Raising a lower bound a few operators at a time: 4 electrons in 4 orbitals of [CH₂=CHCH₂···H···CH₂CH=CH₂]⁺ with H1 1.32 Å from C2 and 1.32 Å from C10

The reacting complex [CH₂=CHCH₂···H···CH₂CH=CH₂]⁺, with H1 1.32 Å from C2 and 1.32 Å from C10, in a straight line. Bond lengths in Å: C2–C3 1.49. We keep 4 electrons in 4 localized RHF/6-31G* orbitals, and freeze the other 42. Filled in the mean field: 1 = σ(C2–C3), 2 = σ(C2–H1–C10). Empty: 3 = σ*(H1–C2), 4 = σ*(C2–C3).

Let a_p and b_p remove an up and a down electron from orbital p, and E_pq = a_p†a_q + b_p†b_q. Then H = Σ h_pq E_pq + ½ Σ (pq|rs) (E_pq E_rs − δ_qr E_ps) is defined by these rounded integrals, with h_pq = h_qp and (pq|rs) = (qp|rs) = (rs|pq). Any others are set to zero. That can drop small repulsion integrals, apart from their mean field, which we add to h. With that and the rounding, this H is only a model of the active space. Energies are in millihartree.
h11 = −2322, h22 = −2072, h33 = −1562, h44 = −1291, h12 = −93, h13 = 44, h14 = −111, h23 = 84, h24 = −33, h34 = 60
(11|11) = 720, (11|22) = 324, (11|33) = 468, (11|44) = 648, (22|22) = 579, (22|33) = 490, (22|44) = 316, (33|33) = 595, (33|44) = 461, (44|44) = 638
(12|12) = 10, (13|13) = 26, (14|14) = 151, (23|23) = 113, (24|24) = 9, (34|34) = 29
(11|12) = 7, (11|14) = 4, (11|23) = −85, (11|24) = 25, (22|12) = 16, (22|13) = −25, (22|14) = 57, (22|23) = 73, (22|24) = −5, (22|34) = −25, (33|12) = 17, (33|13) = −13, (33|14) = 104, (33|23) = −52, (33|24) = 4, (33|34) = −5, (44|12) = 5, (44|14) = −17, (44|23) = −84, (44|24) = 22, (44|34) = 3
(12|13) = −13, (12|14) = 11, (12|23) = −6, (12|24) = 6, (12|34) = −13, (13|14) = −4, (13|24) = −10, (13|34) = 25, (14|23) = −33, (14|24) = −3, (23|24) = −11, (23|34) = −7, (24|34) = −11

E₀ is the lowest energy of this finite-basis H for N↑ = 2 up and N↓ = 2 down electrons. Write u_p = a_p†a_p and d_p = b_p†b_p for the occupations. ⟨H⟩ is linear in the moments, the expectation values of normal-ordered products, which make up the reduced density matrices (RDMs). As H is real, we can take the state to be real, so that a product and its adjoint have the same moment. We also average every state over exchanging up and down, so that ⟨d1⟩ = ⟨u1⟩ and so on. Minimizing ⟨H⟩ over all values of the moments that meet a chosen set of necessary conditions is a semidefinite program, and gives a lower bound (the variational 2-RDM method, or bootstrap).

The N-representability conditions that we impose are:
- Sum rules: ⟨(N↑ − 2)X⟩ = ⟨(N↓ − 2)X⟩ = 0, where X is 1, a_p†a_q or b_p†b_q.
- Box bounds: a product of occupations has a moment between 0 and 1, and any other moment is within ±0.5.
- ⟨A†A⟩ ≥ 0 for each single operator A that is a product of one or two creators or annihilators.
- The square O†O has ⟨O†O⟩ ≥ 0 for every real combination O of the operators in a chosen basis, so that their moment matrix ⟨A†B⟩ is positive semidefinite. It has a block for each way of changing N↑ and N↓, up to exchanging them: a†a (with b†b and 1), a†b, aa, ba, a†a†, a†b†, a and a†. Complete blocks give the P (pair), Q (hole pair) and G (particle–hole) conditions.

This H is small enough to diagonalize, so we do that first. To make a trial state, we take the main kets of the exact lowest state, and optimize and round their amplitudes. This trial state, which we don't normalize, gives an upper bound. In its kets, pq creates the singlet pair a_p†b_q† + a_q†b_p†, and pp creates a_p†b_p†.
ψ = 500|11 22⟩ − 38|22 44⟩ − 37|11 33⟩ − 6|11 23⟩ − 6|22 33⟩ + 5|14 23⟩ − 4|12 34⟩ + 3|11 34⟩ + 3|33 44⟩ − 2|12 44⟩ + 2|14 33⟩
Its energy is U ≈ −6234.961, and its correlation energy, counted from its first ket, is 22. The orbitals hold 1.99, 1.99, 0.01 and 0.01 electrons. By the gap we mean U minus the lower bound, and by a gain or loss a rise or fall of the lower bound. We also solve with complete blocks beforehand, and use that bound and E₀ to judge our progress and decide when to stop.

We start with these operators in the basis:
Complete blocks: a†b, aa, ba
The bound is then −6254.49.

At each step we look for single operators or small groups that would rule out the current minimizer, and shortlist them, mainly by cheap estimates that use ψ. We try each candidate by solving again, and keep the one that raises the bound most per operator. Those that we show or work through are picked afterwards: the winner, and a sample that favours large gains and violations. Choices are made before rounding, and ties or very near ties are broken arbitrarily. Gains, losses and computed bounds follow from the rounded gaps, so a very small gain or loss shows as zero. Moments, matrix entries, weights and other diagnostics are each rounded from unrounded values, so they can disagree in the last digits, or show as zero when small. Numbers are computed in floating point unless they are called proved. Proved bounds are rounded outwards, and the windows between them come from the printed numbers, as do percentages. By the minimizer we mean the optimal moments, taken near their analytic centre if they aren't unique.

In tables, O combines the new operators, and perhaps some already in the basis, so that its square has a negative average at the minimizer.

Steps 1 to 4, showing only what we keep:
step | gap | add | O | ⟨O†O⟩ | in ψ | gain
1 | 19.53 | a1†a4, a3†a2, b4†b1 | a1†a4 − 0.1 a3†a2 + 0.1 b4†b1 | −0.012 | 0.0090 | 6.39
2 | 13.14 | b3†b2 | a1†a4 − 0.1 b3†b2 + 0.1 b4†b1 | −0.0039 | 0.0075 | 2.73
3 | 10.41 | b2†b3 | b2†b3 − 0.9 a1†a4 − 0.13 b4†b1 + 0.1 a3†a2 | −0.014 | 0.0038 | 1.94
4 | 8.47 | a2†b2†, a3†b3† | a2†b2† + 0.1 a3†b3† | −0.0079 | 0.00077 | 2.94

The dual solution is a certificate: it writes ⟨H⟩ as the bound plus nonnegative terms, such as weighted squares. A term's slack is its value in ψ, so the slacks add up to the gap and show where the bound, or ψ, falls short. In a tight certificate, an operator's square can therefore have a large weight only if the operator nearly annihilates ψ. A certificate's split into squares isn't unique, so squares that we quote in different places can come from different splits. If a square averages to −v at the minimizer, forcing it up to zero should raise the bound by about kv²/2, where k is its stiffness. A new operator often gains more than that, since it allows other squares too. One extra solve gives the stiffness of every square: 1/k = gᵀ(∇²Φ)⁻¹g, where g is the gradient of that average with respect to the independent moments, and Φ = −μ Σ log det is the interior-point solver's barrier, summed over the blocks and scalar inequalities, at the central path's point with μ = gap/200.

Step 5. The gap is 5.53. We try 42 candidates, and show 8.
Terms with most slack, taking at most one from each block: the square of a1†b3 + 0.91 a1†b2 − 0.77 a4†b3 + 0.5 a3†b3 + … with weight 144 has 1.1; the square of a3a1 + 0.82 a4a2 + 0.54 a3a2 + 0.54 a4a1 + … with weight 57 has 0.8.
(a) The minimizer has ⟨a1†a3†a4a2⟩ = −0.007 (0.003 in ψ; coefficient 80 in ⟨H⟩, counting every term with this moment) and ⟨a1†b2†b3a4⟩ = 0.037 (0.018 in ψ; coefficient −132 in ⟨H⟩). For A = a1†a4, B = a2†a3, C = b3†b2 and D = b4†b1,
⟨A†A⟩ = ⟨u4⟩ − ⟨u1u4⟩ = 0.009
⟨A†B⟩ = −⟨a1†a3†a4a2⟩ = 0.0074, ⟨B†B⟩ = ⟨u3⟩ − ⟨u2u3⟩ = 0.010
⟨A†C⟩ = ⟨a1†b2†b3a4⟩ = 0.037, ⟨B†C⟩ = ⟨a2†b2†b3a3⟩ = −0.084, ⟨C†C⟩ = ⟨u2⟩ − ⟨u2u3⟩ = 0.99
⟨A†D⟩ = ⟨a1†b1†b4a4⟩ = −0.086, ⟨B†D⟩ = ⟨a1†b2†b3a4⟩ = 0.037, ⟨C†D⟩ = −⟨a1†a3†a4a2⟩ = 0.01, ⟨D†D⟩ = ⟨u1⟩ − ⟨u1u4⟩ = 0.99
So O = A − B − 0.1C + 0.1D has ⟨O†O⟩ = −0.025, against 0.0005 in ψ.
Adding a2†a3 would give the enlarged matrix the lowest eigenvalue −0.013, whose eigenvector's square has stiffness 23000, which suggests a gain of 1.9. It gains 1.30.
(b) The minimizer has ⟨u3⟩ = 0.010 (0.006 in ψ) and ⟨d2a2†a3⟩ = −0.016 (−0.012 in ψ; coefficient 292 in ⟨H⟩). For A = a2†b3† and B = a2†b2†,
⟨A†A⟩ = 1 − ⟨u2⟩ − ⟨u3⟩ + ⟨u2d3⟩ = 0.0002
⟨A†B⟩ = −⟨a2†a3⟩ + ⟨d2a2†a3⟩ = −0.0033, ⟨B†B⟩ = 1 − 2⟨u2⟩ + ⟨u2d2⟩ = 0.007
So O = A + 0.4B has ⟨O†O⟩ = −0.0013, against 0.00071 in ψ.
Adding a2†b3† would give eigenvalue −0.0021 and stiffness 250000, so we expect 0.55. It gains 0.62.
(c) The minimizer has ⟨u3⟩ = 0.010 (0.006 in ψ) and ⟨d2a2†a3⟩ = −0.016 (−0.012 in ψ; coefficient 292 in ⟨H⟩). For A = a3†b2† and B = a2†b2†,
⟨A†A⟩ = 1 − ⟨u2⟩ − ⟨u3⟩ + ⟨u2d3⟩ = 0.0002
⟨A†B⟩ = −⟨a2†a3⟩ + ⟨d2a2†a3⟩ = −0.0033, ⟨B†B⟩ = 1 − 2⟨u2⟩ + ⟨u2d2⟩ = 0.007
So O = A + 0.4B has ⟨O†O⟩ = −0.0013, against 0.00071 in ψ.
Adding a3†b2† would give eigenvalue −0.0021 and stiffness 250000, so we expect 0.55. It gains 0.62.
Gains from other candidates: a2†a4 → 0.10; u3 → 0.27; a4†a1 and b1†b4 → 1.60; b1†b3 → 0.13; a1†b3† → 0.13.
We keep a2†a3, which moves an electron from σ*(H1–C2) to σ(C2–H1–C10). Since a2†a3 puts an electron into the nearly full σ(C2–H1–C10), it nearly annihilates ψ, and its square averages to only 0.0061 there. The new certificate has a2†a3 in the square of a1†a4 − 0.14 b2†b3 + 0.09 b4†b1 − 0.07 a2†a3 + …, with weight 1247.

Step 6. The gap is 4.23. We try 39 candidates, and show 8.
(a) The minimizer has ⟨u3a1†a4⟩ = −0.0037 (−0.0004 in ψ; coefficient 316 in ⟨H⟩) and ⟨a1†b1†b4a4⟩ = −0.083 (−0.075 in ψ; coefficient 302 in ⟨H⟩). For A = a1†a4, B = u3 and C = b4†b1,
⟨A†A⟩ = ⟨u4⟩ − ⟨u1u4⟩ = 0.00814
⟨A†B⟩ = ⟨u3a1†a4⟩ = −0.00368, ⟨B†B⟩ = ⟨u3⟩ = 0.0094
⟨A†C⟩ = ⟨a1†b1†b4a4⟩ = −0.0832, ⟨B†C⟩ = ⟨d3a1†a4⟩ = −0.0013, ⟨C†C⟩ = ⟨u1⟩ − ⟨u1u4⟩ = 0.991
So O = A + 0.4B + 0.08C has ⟨O†O⟩ = −0.00035, against 0.0011 in ψ.
Adding u3 would give eigenvalue −0.0013 and stiffness 360000, so we expect 0.30. It gains 0.28.
(b) The minimizer has ⟨d2a2†a3⟩ = −0.016 (−0.012 in ψ; coefficient 292 in ⟨H⟩) and ⟨u3⟩ = 0.0094 (0.0063 in ψ). For A = a2†b3† and B = a2†b2†,
⟨A†A⟩ = 1 − ⟨u2⟩ − ⟨u3⟩ + ⟨u2d3⟩ = 0
⟨A†B⟩ = −⟨a2†a3⟩ + ⟨d2a2†a3⟩ = −0.0031, ⟨B†B⟩ = 1 − 2⟨u2⟩ + ⟨u2d2⟩ = 0.006
So O = A + 0.4B has ⟨O†O⟩ = −0.0015, against 0.00071 in ψ.
Adding a2†b3† would give eigenvalue −0.0021 and stiffness 260000, so we expect 0.57. It gains 0.61.
(c) The minimizer has ⟨u2d2⟩ = 0.988 (0.993 in ψ) and ⟨u1d1⟩ = 0.987 (0.993 in ψ). For A = a2†b2†, B = a1†b1† and C = a3†b3†,
⟨A†A⟩ = 1 − 2⟨u2⟩ + ⟨u2d2⟩ = 0.0065
⟨A†B⟩ = ⟨a1†b1†b2a2⟩ = −0.0013, ⟨B†B⟩ = 1 − 2⟨u1⟩ + ⟨u1d1⟩ = 0.0038
⟨A†C⟩ = ⟨a2†b2†b3a3⟩ = −0.080, ⟨B†C⟩ = ⟨a1†b1†b3a3⟩ = −0.030, ⟨C†C⟩ = 1 − 2⟨u3⟩ + ⟨u3d3⟩ = 0.99
So O = A + 0.7B + 0.1C has ⟨O†O⟩ = −0.0038, against 0.0032 in ψ.
Adding a1†b1† would give eigenvalue −0.0025 and stiffness 58000, so we expect 0.18. It gains 0.23.
Gains from other candidates: u1 and u2 → 0.29; a1†b1† and a4†b4† → 0.72; a1†b2† → 0.03; a3†b2† → 0.61; a4†b3† → 0.24.
We keep a2†b3†, which puts a pair into σ(C2–H1–C10) and σ*(H1–C2). Since a2†b3† puts an electron into the nearly full σ(C2–H1–C10), it nearly annihilates ψ, and its square averages to only 0.0006 there. The new certificate has a2†b3† in the square of a2†b3† + 0.76 a2†b2† + 0.05 a3†b3†, with weight 337.

Step 7. The gap is 3.62. We try 39 candidates, and show 9.
The off-diagonal moments that lower the minimizer's energy most, relative to ψ, are ⟨a1†b2†b3a4⟩ = 0.031 (0.018 in ψ; coefficient −132 in ⟨H⟩), ⟨a2†b2†b3a3⟩ = −0.081 (−0.074 in ψ; coefficient 226 in ⟨H⟩), ⟨a1†b1†b4a4⟩ = −0.080 (−0.075 in ψ; coefficient 302 in ⟨H⟩) and ⟨a2†a3⟩ = −0.0140 (−0.0109 in ψ; coefficient 336 in ⟨H⟩).
The minimizer has ⟨a1†b1†b2a2⟩ = −0.0024 (0.0009 in ψ; coefficient 20 in ⟨H⟩) and ⟨a1†b1†b3a3⟩ = −0.025 (−0.012 in ψ; coefficient 52 in ⟨H⟩). For A = a2†b2†, B = a1†b1† and C = a3†b3†,
⟨A†A⟩ = 1 − 2⟨u2⟩ + ⟨u2d2⟩ = 0.0066
⟨A†B⟩ = ⟨a1†b1†b2a2⟩ = −0.0024, ⟨B†B⟩ = 1 − 2⟨u1⟩ + ⟨u1d1⟩ = 0.005
⟨A†C⟩ = ⟨a2†b2†b3a3⟩ = −0.081, ⟨B†C⟩ = ⟨a1†b1†b3a3⟩ = −0.025, ⟨C†C⟩ = 1 − 2⟨u3⟩ + ⟨u3d3⟩ = 0.99
So O = A + 0.6B + 0.1C has ⟨O†O⟩ = −0.0038, against 0.0025 in ψ.
Adding a1†b1† would give eigenvalue −0.0028 and stiffness 63000, so we expect 0.25. It gains 0.21.
Other candidates:
add | lowest eigenvector of the enlarged matrix | eigenvalue −v | eigenvector's square in ψ | k | kv²/2 | gain
u2, d1, d2 | 0.7 a1†a4 − 0.5 u2 + 0.3 d2 + 0.2 d1 + … | −0.0018 | 0.00079 | 230000 | 0.37 | 0.21
u3 | 0.9 a1†a4 + 0.3 u3 − 0.08 b2†b3 + 0.08 b4†b1 + … | −0.0012 | 0.00073 | 370000 | 0.27 | 0.26
a4†a1 | 0.7 b2†b3 + 0.6 a2†a3 − 0.4 a1†a4 − 0.03 a4†a1 + … | −0.00025 | 0.00074 | 220000 | 0.01 | 0.03
u4, d4 | 0.5 a2†a3 − 0.5 u4 + 0.5 d4 − 0.4 b2†b3 + … | −0.0015 | 0.00033 | 43000 | 0.05 | 0.05
b1†b2 | 0.9 a1†a4 + 0.3 b1†b2 − 0.3 a2†a3 − 0.1 b2†b3 + … | −0.00056 | 0.00088 | 92000 | 0.01 | 0.03
b2†b4 | 0.9 a1†a4 + 0.4 b2†b4 − 0.3 b2†b3 + 0.08 b4†b1 + … | −0.00024 | 0.00038 | 370000 | 0.01 | 0.02
a1†b1†, a4†b4† | 0.8 a1†b1† + 0.6 a2†b2† + 0.07 a3†b3† + 0.07 a4†b4† + … | −0.0062 | 0.00033 | 33000 | 0.63 | 0.38
a3†b1† | 0.9 a2†b2† − 0.4 a2†b3† − 0.2 a3†b1† + 0.08 a3†b3† | −0.00022 | 0.00052 | 540000 | 0.01 | 0.03
We keep u3, which counts the up electrons in σ*(H1–C2).

Step 8. The gap is 3.36. We try 39 candidates, and show 10.
Terms with most slack: the square of a3†b3 − 0.73 a4†b3 + 0.56 a1†b3 − 0.46 a3†b4 + … with weight 173 has 0.6; the square of b3a3 + 0.69 b3a2 + 0.69 b2a3 − 0.14 b4a3 + … with weight 221 has 0.41; the square of a1†a4 − 0.13 b2†b3 + 0.08 b4†b1 − 0.05 a2†a3 + … with weight 1345 has 0.38.
(a) The minimizer has ⟨a1†b1†b2a2⟩ = −0.0023 (0.0009 in ψ; coefficient 20 in ⟨H⟩) and ⟨a1†b1†b3a3⟩ = −0.023 (−0.012 in ψ; coefficient 52 in ⟨H⟩). For A = a2†b2†, B = a1†b1† and C = a3†b3†,
⟨A†A⟩ = 1 − 2⟨u2⟩ + ⟨u2d2⟩ = 0.0064
⟨A†B⟩ = ⟨a1†b1†b2a2⟩ = −0.0023, ⟨B†B⟩ = 1 − 2⟨u1⟩ + ⟨u1d1⟩ = 0.005
⟨A†C⟩ = ⟨a2†b2†b3a3⟩ = −0.079, ⟨B†C⟩ = ⟨a1†b1†b3a3⟩ = −0.023, ⟨C†C⟩ = 1 − 2⟨u3⟩ + ⟨u3d3⟩ = 0.99
So O = A + 0.6B + 0.1C has ⟨O†O⟩ = −0.0032, against 0.0025 in ψ.
Adding a1†b1† would give eigenvalue −0.0025 and stiffness 71000, so we expect 0.22. It gains 0.20.
(b) The minimizer has ⟨a1†b1†b2a2⟩ = −0.0023 (0.0009 in ψ; coefficient 20 in ⟨H⟩) and ⟨a1†b1†b3a3⟩ = −0.023 (−0.012 in ψ; coefficient 52 in ⟨H⟩). For A = a1†b1†, B = a2†b2†, C = a3†b3† and D = a4†b4†,
⟨A†A⟩ = 1 − 2⟨u1⟩ + ⟨u1d1⟩ = 0.0050
⟨A†B⟩ = ⟨a1†b1†b2a2⟩ = −0.0023, ⟨B†B⟩ = 1 − 2⟨u2⟩ + ⟨u2d2⟩ = 0.006
⟨A†C⟩ = ⟨a1†b1†b3a3⟩ = −0.023, ⟨B†C⟩ = ⟨a2†b2†b3a3⟩ = −0.079, ⟨C†C⟩ = 1 − 2⟨u3⟩ + ⟨u3d3⟩ = 0.99
⟨A†D⟩ = ⟨a1†b1†b4a4⟩ = −0.080, ⟨B†D⟩ = ⟨a2†b2†b4a4⟩ = −0.009, ⟨C†D⟩ = ⟨a3†b3†b4a4⟩ = 0.00, ⟨D†D⟩ = 1 − 2⟨u4⟩ + ⟨u4d4⟩ = 0.99
So O = A + 0.8B + 0.1C + 0.1D has ⟨O†O⟩ = −0.010, against 0.0015 in ψ.
Adding a1†b1† and a4†b4† would give eigenvalue −0.0059 and stiffness 35000, so we expect 0.61. They gain 0.36, and separately they gain 0.20 and 0.02.
Gains from other candidates: a4†a1 → 0.04; u4 and d3 → 0.04; u4, d3 and d4 → 0.18; b1†b2 → 0.03; b2†b4 → 0.04; d3 → 0.03; a1†b4† → 0.01; a4†b2† → 0.06.
We keep a1†b1†, which puts a pair into σ(C2–C3).

Step 9. The gap is 3.16. We try 38 candidates, and show 7.
Slack in each block or other part of the certificate, leaving out any that rounds to zero: a†a 0.39, a†b 0.95, aa 0.33, ba 1.26, a†b† 0.23.
(a) The minimizer has ⟨a1†a3†a4a2⟩ = 0.0051 (0.0026 in ψ; coefficient 80 in ⟨H⟩). For A = a1†a4, B = a2†a3, C = b1†b4 and D = b4†b1,
⟨A†A⟩ = ⟨u4⟩ − ⟨u1u4⟩ = 0.00755
⟨A†B⟩ = −⟨a1†a3†a4a2⟩ = −0.00512, ⟨B†B⟩ = ⟨u3⟩ − ⟨u2u3⟩ = 0.00738
⟨A†C⟩ = ⟨a1†b4†b1a4⟩ = −0.00079, ⟨B†C⟩ = ⟨a1†b3†b2a4⟩ = −0.00198, ⟨C†C⟩ = ⟨u4⟩ − ⟨u1u4⟩ = 0.0076
⟨A†D⟩ = ⟨a1†b1†b4a4⟩ = −0.07930, ⟨B†D⟩ = ⟨a1†b2†b3a4⟩ = 0.0322, ⟨C†D⟩ = 0, ⟨D†D⟩ = ⟨u1⟩ − ⟨u1u4⟩ = 0.992
So O = A + 0.5B + 0.2C + 0.06D has ⟨O†O⟩ = −0.00015, against 0.00075 in ψ.
Adding b1†b4 would give eigenvalue −0.00095 and stiffness 140000, so we expect 0.06. It gains 0.13.
(b) The minimizer has ⟨a2†b2†b3a3⟩ = −0.079 (−0.074 in ψ; coefficient 226 in ⟨H⟩). For A = a2†b2†, B = a3†b3† and C = a4†b3†,
⟨A†A⟩ = 1 − 2⟨u2⟩ + ⟨u2d2⟩ = 0.00627
⟨A†B⟩ = ⟨a2†b2†b3a3⟩ = −0.0787, ⟨B†B⟩ = 1 − 2⟨u3⟩ + ⟨u3d3⟩ = 0.992
⟨A†C⟩ = ⟨a2†b2†b4a3⟩ = 0.0174, ⟨B†C⟩ = −⟨a3†a4⟩ + ⟨d3a3†a4⟩ = 0.00, ⟨C†C⟩ = 1 − ⟨u3⟩ − ⟨u4⟩ + ⟨u3d4⟩ = 0.99
So O = A + 0.08B − 0.02C has ⟨O†O⟩ = −0.00027, against 0.00030 in ψ.
Adding a4†b3† would give eigenvalue −0.00032 and stiffness 1600000, so we expect 0.08. It gains 0.15.
Gains from other candidates: u1, d2 and d4 → 0.22; b1†b2 → 0.03; a1†b2† → 0.04; a3†b4† → 0.15; a4†b4† → 0.16.
We keep a4†b4†, which puts a pair into σ*(C2–C3). To see why a1†b1† and a4†b4† go together, note that a1†b1†|22 44⟩ = a4†b4†|11 22⟩. These kets have amplitudes −38 and 500 in ψ, so they cancel in a1†b1† + 0.076 a4†b4†. Its square averages to 0.00014 in ψ, against 0.0059 for a1†b1† alone. The new certificate has a4†b4† in the square of a1†b1† + 0.24 a2†b2† + 0.08 a4†b4† − 0.06 a2†b3† + …, with weight 147, and its cross terms with a4†b4† supply 5.7 of the coefficient 18 of ⟨a2†b2†b4a4⟩ in ⟨H⟩.

Step 10. The gap is 3.00. We try 39 candidates, and show 11.
(a) The minimizer has ⟨a1†a3†a4a2⟩ = 0.0050 (0.0026 in ψ; coefficient 80 in ⟨H⟩) and ⟨a2†b2†b3a3⟩ = −0.079 (−0.074 in ψ; coefficient 226 in ⟨H⟩). For A = a2†a3, B = a1†a4, C = b1†b4 and D = b3†b2,
⟨A†A⟩ = ⟨u3⟩ − ⟨u2u3⟩ = 0.00730
⟨A†B⟩ = −⟨a1†a3†a4a2⟩ = −0.00499, ⟨B†B⟩ = ⟨u4⟩ − ⟨u1u4⟩ = 0.00738
⟨A†C⟩ = ⟨a1†b3†b2a4⟩ = −0.00216, ⟨B†C⟩ = ⟨a1†b4†b1a4⟩ = −0.00030, ⟨C†C⟩ = ⟨u4⟩ − ⟨u1u4⟩ = 0.0074
⟨A†D⟩ = ⟨a2†b2†b3a3⟩ = −0.0788, ⟨B†D⟩ = ⟨a1†b2†b3a4⟩ = 0.0315, ⟨C†D⟩ = −⟨a1†a2†a4a3⟩ = 0.0143, ⟨D†D⟩ = ⟨u2⟩ − ⟨u2u3⟩ = 0.993
So O = A + 0.4B + 0.2C + 0.06D has ⟨O†O⟩ = −0.00015, against 0.00051 in ψ.
Adding b1†b4 would give eigenvalue −0.00088 and stiffness 250000, so we expect 0.10. It gains 0.10.
(b) The minimizer has ⟨d2a2†a3⟩ = −0.0149 (−0.0118 in ψ; coefficient 292 in ⟨H⟩) and ⟨u3⟩ = 0.0074 (0.0063 in ψ). For A = a2†b3†, B = a2†b2† and C = a2†b4†,
⟨A†A⟩ = 1 − ⟨u2⟩ − ⟨u3⟩ + ⟨u2d3⟩ = 0.00023
⟨A†B⟩ = −⟨a2†a3⟩ + ⟨d2a2†a3⟩ = −0.00119, ⟨B†B⟩ = 1 − 2⟨u2⟩ + ⟨u2d2⟩ = 0.0063
⟨A†C⟩ = −⟨a3†a4⟩ + ⟨d2a3†a4⟩ = 0.00093, ⟨B†C⟩ = −⟨a2†a4⟩ + ⟨d2a2†a4⟩ = 0.0009, ⟨C†C⟩ = 1 − ⟨u2⟩ − ⟨u4⟩ + ⟨u2d4⟩ = 0.0050
So O = A + 0.2B − 0.2C has ⟨O†O⟩ = −0.00024, against 0.00050 in ψ.
Adding a2†b4† would give eigenvalue −0.00035 and stiffness 1100000, so we expect 0.07. It gains 0.14.
Gains from other candidates: u1 → 0.05; u2 → 0.05; a4†a1 → 0.09; b1†b3 → 0.03; a1†b4† → 0.08; a2†b1† → 0.09; a3†b1† → 0.03; a3†b4† → 0.13; a4†b3† → 0.14.
We keep a2†b4†, which puts a pair into σ(C2–H1–C10) and σ*(C2–C3).

Step 11. The gap is 2.858. We try 36 candidates, and show 11.
(a) The minimizer has ⟨a1†b2†b3a4⟩ = 0.031 (0.018 in ψ; coefficient −132 in ⟨H⟩) and ⟨a2†b2†b3a3⟩ = −0.078 (−0.074 in ψ; coefficient 226 in ⟨H⟩). For A = a2†a3, B = b3†b2, C = b4†b1 and D = a4†a1,
⟨A†A⟩ = ⟨u3⟩ − ⟨u2u3⟩ = 0.007228
⟨A†B⟩ = ⟨a2†b2†b3a3⟩ = −0.07847, ⟨B†B⟩ = ⟨u2⟩ − ⟨u2u3⟩ = 0.993
⟨A†C⟩ = ⟨a1†b2†b3a4⟩ = 0.0315, ⟨B†C⟩ = −⟨a1†a3†a4a2⟩ = −0.005, ⟨C†C⟩ = ⟨u1⟩ − ⟨u1u4⟩ = 0.99
⟨A†D⟩ = −⟨a1†a2†a4a3⟩ = 0.0141, ⟨B†D⟩ = ⟨a1†b3†b2a4⟩ = −0.002, ⟨C†D⟩ = ⟨a1†b4†b1a4⟩ = 0.00, ⟨D†D⟩ = ⟨u1⟩ − ⟨u1u4⟩ = 0.99
So O = A + 0.08B − 0.03C − 0.01D has ⟨O†O⟩ = −0.00013, against 0.00041 in ψ.
Adding a4†a1 would give eigenvalue −0.00078 and stiffness 360000, so we expect 0.11. It gains 0.100.
(b) The minimizer has ⟨a2†b2†b3a3⟩ = −0.078 (−0.074 in ψ; coefficient 226 in ⟨H⟩). For A = a2†b2†, B = a3†b3† and C = a4†b3†,
⟨A†A⟩ = 1 − 2⟨u2⟩ + ⟨u2d2⟩ = 0.00623
⟨A†B⟩ = ⟨a2†b2†b3a3⟩ = −0.0785, ⟨B†B⟩ = 1 − 2⟨u3⟩ + ⟨u3d3⟩ = 0.992
⟨A†C⟩ = ⟨a2†b2†b4a3⟩ = 0.0125, ⟨B†C⟩ = −⟨a3†a4⟩ + ⟨d3a3†a4⟩ = 0.00, ⟨C†C⟩ = 1 − ⟨u3⟩ − ⟨u4⟩ + ⟨u3d4⟩ = 0.99
So O = A + 0.08B − 0.01C has ⟨O†O⟩ = −0.00013, against 0.00012 in ψ.
Adding a4†b3† would give eigenvalue −0.00022 and stiffness 2500000, so we expect 0.061. It gains 0.085.
Gains from other candidates: the constant → 0.048; u1 → 0.047; u1, d1 and d3 → 0.201; u1, d2 and d4 → 0.178; a2†a4 → 0.052; b1†b4 → 0.097; d3 → 0.046; a1†b3† → 0.053; a4†b1† → 0.049.
We keep a4†a1, which moves an electron from σ(C2–C3) to σ*(C2–C3). The new certificate has a4†a1 in the square of a1†a4 − 0.84 b2†b3 − 0.76 a2†a3 + 0.03 a4†a1 + …, with weight 154.

Step 12. The gap is 2.758. We try 37 candidates.
As a check, we then solve for each operator not yet in block a†a, with these gains: the constant → 0.212; u1 → 0.205; a1†a2 → 0.001; a1†a3 → 0.030; a2†a1 → 0.001; u2 → 0.211; a2†a4 → 0.042; a3†a1 → 0.002; a3†a4 → 0.000; a4†a2 → 0.022; a4†a3 → 0.000; u4 → 0.000; d1 → 0.203; b1†b2 → 0.002; b1†b3 → 0.031; b1†b4 → 0.280; b2†b1 → 0.009; d2 → 0.211; b2†b4 → 0.018; b3†b1 → 0.036; d3 → 0.047; b3†b4 → 0.005; b4†b2 → 0.060; b4†b3 → 0.003; d4 → 0.002.
And for each not yet in block a†b†: a1†b2† → 0.047; a1†b3† → 0.079; a1†b4† → 0.064; a2†b1† → 0.092; a3†b1† → 0.007; a3†b2† → 0.015; a3†b4† → 0.073; a4†b1† → 0.065; a4†b2† → 0.014; a4†b3† → 0.092.
The best of these is also the best of our candidates. We keep b1†b4, which moves an electron from σ*(C2–C3) to σ(C2–C3). Note that b1†b4|22 44⟩ = a4†a1|11 22⟩. These kets have amplitudes −38 and 500 in ψ, so they cancel in b1†b4 + 0.076 a4†a1. Its square averages to 0.00045 in ψ, against 0.0062 for b1†b4 alone. The new certificate has b1†b4 in the square of b1†b4 + 0.5 a1†a4 − 0.26 b2†b3 + 0.09 a4†a1 + …, with weight 675, and its cross terms with b1†b4 supply 117 of the coefficient 302 of ⟨a1†b1†b4a4⟩ in ⟨H⟩.

Step 13. The gap is 2.478. We try 39 candidates, and show 11.
Terms with most slack: the square of a3†b3 − 0.38 a4†b3 − 0.26 a3†b4 − 0.25 a2†b3 + … with weight 308 has 0.38; the square of b3a1 − b1a3 − 0.86 b4a2 + 0.86 b2a4 + … with weight 23 has 0.30.
(a) The minimizer has ⟨a2†b2†b3a3⟩ = −0.077 (−0.074 in ψ; coefficient 226 in ⟨H⟩). For A = a2†b2†, B = a3†b3† and C = a4†b3†,
⟨A†A⟩ = 1 − 2⟨u2⟩ + ⟨u2d2⟩ = 0.00602
⟨A†B⟩ = ⟨a2†b2†b3a3⟩ = −0.07709, ⟨B†B⟩ = 1 − 2⟨u3⟩ + ⟨u3d3⟩ = 0.992
⟨A†C⟩ = ⟨a2†b2†b4a3⟩ = 0.0117, ⟨B†C⟩ = −⟨a3†a4⟩ + ⟨d3a3†a4⟩ = 0.000, ⟨C†C⟩ = 1 − ⟨u3⟩ − ⟨u4⟩ + ⟨u3d4⟩ = 0.99
So O = A + 0.08B − 0.01C has ⟨O†O⟩ = −0.00010, against 0.00012 in ψ.
Adding a4†b3† would give eigenvalue −0.00020 and stiffness 2600000, so we expect 0.052. It gains 0.075.
(b) The minimizer has ⟨u3d4⟩ = 0.0035 (0.0005 in ψ), ⟨u2u4⟩ = 0.0072 (0.0060 in ψ), ⟨u1⟩ = 0.9927, ⟨u2⟩ = 0.9929, ⟨u3⟩ = 0.0071, ⟨u4⟩ = 0.0073, ⟨u1u3⟩ = 0.0070, ⟨u1d2⟩ = 0.9892, ⟨u1d4⟩ = 0.0003 and ⟨u2d3⟩ = 0.0003. For O = u1 − u3 − d2 + d4,
⟨O†O⟩ = ⟨u1⟩ + ⟨u3⟩ + ⟨u2⟩ + ⟨u4⟩ − 2⟨u1u3⟩ − 2⟨u1d2⟩ + 2⟨u1d4⟩ + 2⟨u2d3⟩ − 2⟨u3d4⟩ − 2⟨u2u4⟩ = 2.0000 (diagonal) − 2.0126 (cross terms) = −0.0126, against 0.0018 in ψ.
Adding u1, d2 and d4 would give eigenvalue −0.0034 and stiffness 78000, so we expect 0.45. They gain 0.443, and separately they gain 0.124, 0.131 and 0.028.
Gains from other candidates: the constant → 0.129; u1 → 0.124; a1†a3 → 0.032; u2 → 0.131; a3†a1 → 0.041; a4†a2 → 0.066; d1 → 0.124; b1†b3 → 0.032; a4†b1† → 0.042.
We keep u1, d2 and d4. Note that u1|11 22⟩ = d2|11 22⟩. So this ket of ψ is annihilated by u1 − d2. Its square averages to 0.012 in ψ, against 1.0 for u1 alone. The new certificate has d2 in the square of u3 − 0.96 d4 − 0.92 u1 + 0.92 d2 + …, with weight 43.

Step 14. The gap is 2.035. We try 35 candidates, and show 10.
Off the diagonal, the energy is lowered most by ⟨a1†b2†b3a4⟩ = 0.027 (0.018 in ψ; coefficient −132 in ⟨H⟩), ⟨a1†b1†b4a4⟩ = −0.0788 (−0.0755 in ψ; coefficient 302 in ⟨H⟩) and ⟨a1†b2†b4a3⟩ = 0.025 (0.008 in ψ; coefficient −40 in ⟨H⟩).
add | eigenvector | −v | in ψ | k | kv²/2 | gain
u2 | 0.5 u1 + 0.5 d4 − 0.5 u3 − 0.4 u2 + … | −0.00027 | 0.00041 | 1700000 | 0.062 | 0.094
a2†a4 | 0.6 a1†a4 + 0.5 a2†a3 + 0.4 b2†b3 − 0.2 a2†a4 + … | −0.000094 | 0.00010 | 2100000 | 0.009 | 0.019
a4†a2 | 0.7 b2†b3 + 0.5 b1†b4 + 0.4 a2†a3 − 0.009 a4†a2 + … | −0.000073 | 0.000091 | 5600000 | 0.015 | 0.028
u4 | 0.5 d2 − 0.5 u1 + 0.5 u3 − 0.4 u4 + … | −0.00029 | 0.00040 | 1700000 | 0.071 | 0.109
d1 | 0.5 d2 + 0.5 u3 − 0.5 d4 − 0.3 d1 + … | −0.000058 | 0.00037 | 1800000 | 0.003 | 0.010
b4†b2 | 0.7 a2†a3 + 0.5 a1†a4 + 0.4 b2†b3 − 0.01 b4†b2 + … | −0.000080 | 0.00011 | 6100000 | 0.020 | 0.030
a1†b2† | 0.8 a2†b3† + 0.4 a1†b1† − 0.3 a1†b2† + 0.3 a2†b2† + … | −0.00034 | 0.00030 | 260000 | 0.015 | 0.041
a1†b3† | 0.7 a2†b2† + 0.6 a1†b1† + 0.3 a1†b3† − 0.3 a2†b4† + … | −0.00012 | 0.00072 | 470000 | 0.003 | 0.011
a1†b4† | 0.7 a2†b2† + 0.7 a1†b4† − 0.07 a2†b4† + 0.05 a3†b3† + … | −0.0016 | 0.00031 | 31000 | 0.040 | 0.024
a4†b1† | 0.7 a2†b2† + 0.7 a4†b1† + 0.05 a3†b3† − 0.05 a2†b4† + … | −0.0016 | 0.00031 | 30000 | 0.038 | 0.023
We keep u4, which counts the up electrons in σ*(C2–C3). The new certificate has u4 in the square of d2 − 0.99 u1 + 0.96 u3 − 0.81 u4 + …, with weight 156.

Step 15. The gap is 1.926. We try 34 candidates, and show 7.
Slack by part: a†a 0.36, a†b 0.64, aa 0.47, ba 0.36, a†b† 0.10.
add | eigenvector | −v | in ψ | k | kv²/2 | gain
u2 | 0.5 u1 − 0.5 u3 + 0.3 d4 − 0.3 u2 + … | −0.000079 | 0.00035 | 2200000 | 0.007 | 0.025
a3†a1 | 0.6 b1†b4 + 0.5 b2†b3 + 0.3 u3 − 0.007 a3†a1 + … | −0.000042 | 0.00031 | 1900000 | 0.002 | 0.017
b2†b4 | 0.6 b2†b3 + 0.5 a2†a3 + 0.4 b1†b4 − 0.3 b2†b4 + … | −0.00021 | 0.00015 | 1300000 | 0.029 | 0.065
b3†b1 | 0.8 a1†a4 + 0.6 a2†a3 + 0.05 b4†b1 − 0.005 b3†b1 + … | −0.000027 | 0.00018 | 1400000 | 0.001 | 0.010
b4†b2 | 0.8 a2†a3 + 0.6 a1†a4 − 0.07 u4 − 0.012 b4†b2 + … | −0.00014 | 0.00013 | 1300000 | 0.013 | 0.055
a1†b4† | 0.7 a2†b2† + 0.7 a1†b4† − 0.07 a2†b4† + 0.06 a3†b3† + … | −0.0012 | 0.00033 | 31000 | 0.022 | 0.019
a4†b1† | 0.7 a2†b2† + 0.7 a4†b1† − 0.07 a2†b4† + 0.06 a3†b3† + … | −0.0012 | 0.00034 | 31000 | 0.022 | 0.019
We keep b2†b4, which moves an electron from σ*(C2–C3) to σ(C2–H1–C10). The new certificate has b2†b4 in the square of b2†b3 + 0.85 a2†a3 + 0.71 d2 − 0.28 b2†b4 + …, with weight 175, and its cross terms with b2†b4 supply −71 of the coefficient −132 of ⟨a2†a4⟩ in ⟨H⟩.

Step 16. The gap is 1.861. We try 34 candidates, and show 6.
add | eigenvector | −v | in ψ | k | kv²/2 | gain
a2†a1, a3†a4, b2†b1, b3†b4 | 0.5 a2†a1 + 0.5 b2†b1 − 0.5 b3†b4 − 0.5 a3†a4 + … | −0.0027 | 0.0026 | 76000 | 0.28 | 0.268
a4†a2 | 0.9 b2†b3 + 0.4 b1†b4 − 0.2 b2†b4 − 0.013 a4†a2 + … | −0.00015 | 0.00015 | 1900000 | 0.021 | 0.057
b4†b2 | 0.8 a2†a3 + 0.3 a1†a4 + 0.3 b1†b4 − 0.009 b4†b2 + … | −0.000059 | 0.00014 | 7300000 | 0.013 | 0.034
a1†b4† | 0.7 a2†b2† + 0.7 a1†b4† − 0.06 a2†b3† + 0.06 a3†b3† + … | −0.0012 | 0.00035 | 32000 | 0.023 | 0.021
a2†b1† | 0.6 a1†b1† + 0.5 a2†b3† + 0.5 a2†b2† − 0.2 a2†b1† + … | −0.00014 | 0.00024 | 1800000 | 0.018 | 0.020
a4†b1† | 0.7 a2†b2† + 0.7 a4†b1† − 0.06 a2†b3† + 0.06 a3†b3† + … | −0.0012 | 0.00036 | 32000 | 0.023 | 0.021
We keep a2†a1, a3†a4, b2†b1 and b3†b4. The new certificate has a3†a4 in the square of b3†b4 − 0.95 a2†a1 + 0.92 a3†a4 + 0.65 u3 + …, with weight 41, and its cross terms with a3†a4 supply 50 of the coefficient 240 of ⟨a3†a4⟩ in ⟨H⟩.

At step 11 we also tried adding many operators at once and pruning them, but got no better small group. With 24 operators added, the bound is −6236.554 and the gap is 1.593. We stop here to keep the program small.

To judge what completing one block would gain, we can add up kv²/2 over the negative eigenvectors that it would have at the last minimizer:
block | lowest eigenvalue | Σ kv²/2 | gain
a†a | −0.0023 | 0.46 | 0.697
a†a† | 0 | 0 | 0.000
a†b† | −0.0019 | 0.087 | 0.187
Completing every block, which gives all of P, Q and G, would leave a gap of 0.857. Adding the T1 and T2 conditions as well, ⟨O†O + OO†⟩ ≥ 0 for every cubic O, would leave 0.114.

To see which of the first 15 choices still matter, we take each out of the final basis in turn:
operators | gain when added | loss if removed now
a1†a4, a3†a2, b4†b1 | 6.39 | 4.45
b3†b2 | 2.73 | 0.186
b2†b3 | 1.94 | 0.111
a2†b2†, a3†b3† | 2.94 | 0.462
a2†a3 | 1.30 | 0.084
a2†b3† | 0.61 | 0.063
u3 | 0.26 | 0.476
a1†b1† | 0.20 | 0.379
a4†b4† | 0.16 | 0.391
a2†b4† | 0.14 | 0.008
a4†a1 | 0.100 | 0.388
b1†b4 | 0.280 | 0.432
u1, d2, d4 | 0.443 | 0.613
u4 | 0.109 | 0.024
b2†b4 | 0.065 | 0.074

Call an orbital full if it holds over 1.5 electrons in ψ, empty if under 0.5, and otherwise half-full. This is what the bound loses when a whole class of operators is taken out of the basis, leaving aside the constant and any linear operators:
takes electrons from | puts them into | operators | loss
full | full | 8 | 26.58
empty | full | 9 | 25.72
full | empty | 8 | 17.56
empty | empty | 9 | 0.961
full, full | – | 5 | 0.930
empty, full | – | 12 | 6.86
empty, empty | – | 5 | 1.014
– | full, full | 2 | 0.652
– | empty, full | 2 | 0.064
– | empty, empty | 2 | 0.652

A cheaper search takes the candidate with the highest score per operator at each step, without trying the others. Let −v be the lowest eigenvalue that the candidate's block would have at the minimizer, and s the average in ψ of that eigenvector's square. From the same start, each score picks up to 13 operators, and stops sooner if it finds no candidate that fits. These are its picks, and the gap after each:
By the violation v: a1†a4, a3†a2, b2†b3 and b4†b1 → 11.02; a4†a1 and b1†b4 → 7.41; a1†b1† and a4†b4† → 4.80; a2†b2† and a3†b3† → 3.64; d3 → 3.29; a1†b4† → 3.20; b3†b2 → 2.774.
By the relative violation v/(v + s): a1†b1† and a4†b4† → 19.11; a1†a4, a3†a2 and b4†b1 → 12.72; b2†b3 → 10.69; a2†a3 → 9.18; b3†b2 → 4.86; a1†b4† → 4.76; a3†b3† → 4.41; a2†b2† → 3.42; a3†b2† → 3.19; a1†b2† → 3.09.
By their product v²/(v + s): a1†a4, a3†a2, b2†b3 and b4†b1 → 11.02; a4†a1 and b1†b4 → 7.41; a1†b1† and a4†b4† → 4.80; a2†b2† and a3†b3† → 3.64; d3 → 3.29; a2†b3† → 2.995; b2†b4 → 2.850.
By the estimate kv²/2, capped at gap × v/(v + s): a1†a4, a3†a2, b2†b3 and b4†b1 → 11.02; a2†a3 → 9.75; b3†b2 → 7.29; a2†b2† and a3†b3† → 4.23; a2†b3† → 3.62; a1†b1† and a4†b4† → 3.24; u3 → 3.00; a4†a1 → 2.906.
The search above left 2.858 after 13 operators.

The sum-of-squares certificate for the conditions that we chose, rounded to rational numbers and verified in exact arithmetic, proves E₀ ≥ −6236.555. These are some of its main squares:
weight | operator | slack
588 | a1†a4 + 0.74 b1†b4 − 0.29 a2†a3 + 0.2 u3 + … | 0.08
544 | b3a3 − 0.17 b4a3 − 0.17 b3a4 + 0.08 b2a2 + … | 0.07
483 | a1†b1† + 0.08 a4†b4† − 0.06 a2†b3† + 0.03 a2†b2† + … | 0.03
362 | b4a4 + 0.08 b1a1 − 0.03 b4a1 − 0.03 b1a4 + … | 0.04
318 | a2†b3 − 0.15 a1†b4 − 0.14 a2†b2 + 0.11 a2†b4 + … | 0.05
204 | a2†a3 + 0.8 b2†b3 + 0.59 d2 − 0.56 u1 + … | 0.13
Note that b3a3|11 33⟩ = b2a2|11 22⟩. These kets have amplitudes −37 and 500 in ψ, so they cancel in b3a3 + 0.074 b2a2. Its square averages to 0.00017 in ψ, against 0.0056 for b3a3 alone.

With the trial state, we have proved −6236.555 ≤ E₀ ≤ −6234.961, a window of 1.594, or 7.2% of ψ's correlation energy. Our earlier diagonalization gave E₀ ≈ −6235.075, so the lower bound is off by 1.480 and the upper by 0.114.